A two-dimensional donor in a magnetic field B = 0.5

With a fixed charge and no spin, H = ½(p + A)² − 1/r, with A = (−0.25y, 0.25x), in effective atomic units. Enclose E, the lowest level with L_z = m = −1, in the 2D continuum.

Bounds, including intermediate ones, are rounded outwards (lower ones down, upper ones up), and each ε up to which W ≥ 0 is proved is rounded down. Gaps and percentages come from the printed numbers.

In this sector H = H₀ − 1/r with H₀ = ½p² + 0.03125r² − 0.25. Its transverse frequency is 0.25. Its spectrum in the sector starts at E₀ = 2·0.25 − 0.25 = 0.25.

Dropping the diamagnetic term leaves the Coulomb level n = 3/2, so E ≥ −2/9 − 0.25. By the diamagnetic inequality, E ≥ −2. The tangent 0.03125r² ≥ 0.1316 − 0.13875/r² turns |m| = 1 into 0.85 and n into 1.35, so E ≥ −0.3928. Giving 0.345p² to the attraction puts its level n = 3/2 at −(2/9)/0.69. Then H₀ − 0.345p² starts at 0.5·√0.31 − 0.25 ≥ 0.0283. Together, E ≥ −0.2938. From above, the trial function r e^(−λr) with n = 3/2 has ⟨H⟩ = 0.5λ² − (2/3)λ − 0.25 + (5/32)/λ², and λ = 0.99 gives E ≤ −0.2605.

To prove E ≥ ε, show that H − ε has no negative eigenvalue. For a share t of the kinetic energy, write H − ε = [t(p² + λ²)/2 − 1/r] + W. The bracket is diagonal in the Sturmians, which are Coulomb functions with the common exponent λ and ⟨1/r⟩ = 1. Its entries are tλn − 1, with n = radial nodes + |m| + ½, so only the first few are negative. If W ≥ 0, then W ≥ WP(PWP)⁻¹PW for any projector P (Aronszajn), and with P on a few Sturmians that leaves a finite matrix. For one function φ, with w = ⟨s, Wφ⟩ on each Sturmian s, the determinant changes sign, so that one negative eigenvalue is lifted, if ⟨φ, Wφ⟩ + Σw²/(tλn − 1) < 0. Sturmians left out of a table have w = 0.

Take t = 0.581, λ = 1.1 and ε = −0.2781. Then H₀ − 0.2905p² starts at 0.5·√0.419 − 0.25 ≥ 0.073651. That is at least ε + tλ²/2 = 0.073405, so W ≥ 0. For the single Sturmian φ with n = 3/2,
  Wφ = [0.69135/r − 0.5769 + 0.03125r²]φ.
The table has each operator's element between s and φ at λ = 1. By scaling, w is their sum with the weights −0.5769/1.1 ≈ −0.524455 and 0.03125/1.1³ ≈ 0.0234786, plus 0.69135 for s = φ.
s (n) | overlap | r² | w | tλn − 1 | w²/(tλn − 1)
3/2 | 3/2 | 15/2 | 0.080757 | −0.04135 | −0.15772
5/2 | −√3/2 | −15√3/2 | 0.14920 | 0.59775 | 0.037241
7/2 | 0 | 15√6/4 | 0.21566 | 1.23685 | 0.037603
9/2 | 0 | −3√10/4 | −0.055684 | 1.87595 | 0.0016529
The last column and ⟨φ, Wφ⟩ = 0.080757 add up to −4.7e-4 < 0. That lifts the bracket's only negative entry, so E ≥ −0.2781.

Now P takes all Sturmians with n ≤ N. The upper bound is Rayleigh–Ritz's in the same shells, with its own λ, and both are checked in interval arithmetic.
N | functions | λ | t | lower | upper | gap/binding | seconds, given λ
3/2 | 1 | 1.1 | 0.581 | −0.2780 | −0.260 | 0.034 | 0.03
5/2 | 2 | 1.5 | 0.3757 | −0.27773 | −0.2740 | 0.0071 | 0.03
7/2 | 3 | 1.8 | 0.279 | −0.27750 | −0.27660 | 0.0017 | 0.02
11/2 | 5 | 1.8 | 0.2789 | −0.2772574 | −0.277228 | 5.6e-5 | 0.04
15/2 | 7 | 1.8 | 0.2789 | −0.2772510 | −0.2772479 | 5.9e-6 | 0.03
21/2 | 10 | 2.5 | 0.1557 | −0.27724995 | −0.27724978 | 3.2e-7 | 0.03
The binding energy obeys 0.52724978 ≤ E₀ − E ≤ 0.52724995, and relative gaps use its lower end. The earlier lower bounds fall short of the best upper one by 37% (free atom), 327% (diamagnetic inequality), 22% (tangent), 3.1% (shared kinetic energy) and 0.16% (one-function projection). For a host like CdTe (mass 0.1, permittivity 10) the energy unit is 27.2 meV, so this level lies about 14.3 meV below E₀ at 11.8 T.

Perturbation theory from −2/9 adds 13/128 at first order, and −0.8829 (|m| = 1) at second order. Its total, −1.004, is below the best lower bound by 138% of the binding energy.

At N = 11/2 and λ = 1.8, a small t leaves more Sturmians with tλn < 1, and a large t makes W ≥ 0 fail sooner:
t | 1/(tλ) | W ≥ 0 is proved up to ε = | lower
0.03 | 18.5 | 0.1938 | none found
0.07 | 7.94 | 0.1187 | none found
0.2 | 2.78 | −0.1268 | −0.27767
0.2789 | 1.99 | −0.27723 | −0.2772574
0.55 | 1.01 | −0.8056 | −0.806

The best Ritz function's moments (uncertified), with the first trial's in brackets, are ⟨1/r⟩ ≈ 0.632 (0.660) and ⟨r²⟩ ≈ 4.62 (5.10).

Other levels, bounded the same way:
sector | level | lower | upper | level − E ≥ | ≤
m = 0 | 1 | −1.98843 | −1.98842 | −1.71119 | −1.71117
m = −2 | 1 | −0.10757 | −0.10756 | 0.16967 | 0.16969
m = −3 | 1 | −0.03889 | −0.03887 | 0.23835 | 0.23838

Varying B:
B | E₀ | binding at least | at most
0.175 | 0.0875 | 0.36139 | 0.36141
0.35 | 0.175 | 0.45905 | 0.45907
0.5 | 0.25 | 0.52724 | 0.52725
0.7 | 0.35 | 0.60521 | 0.60522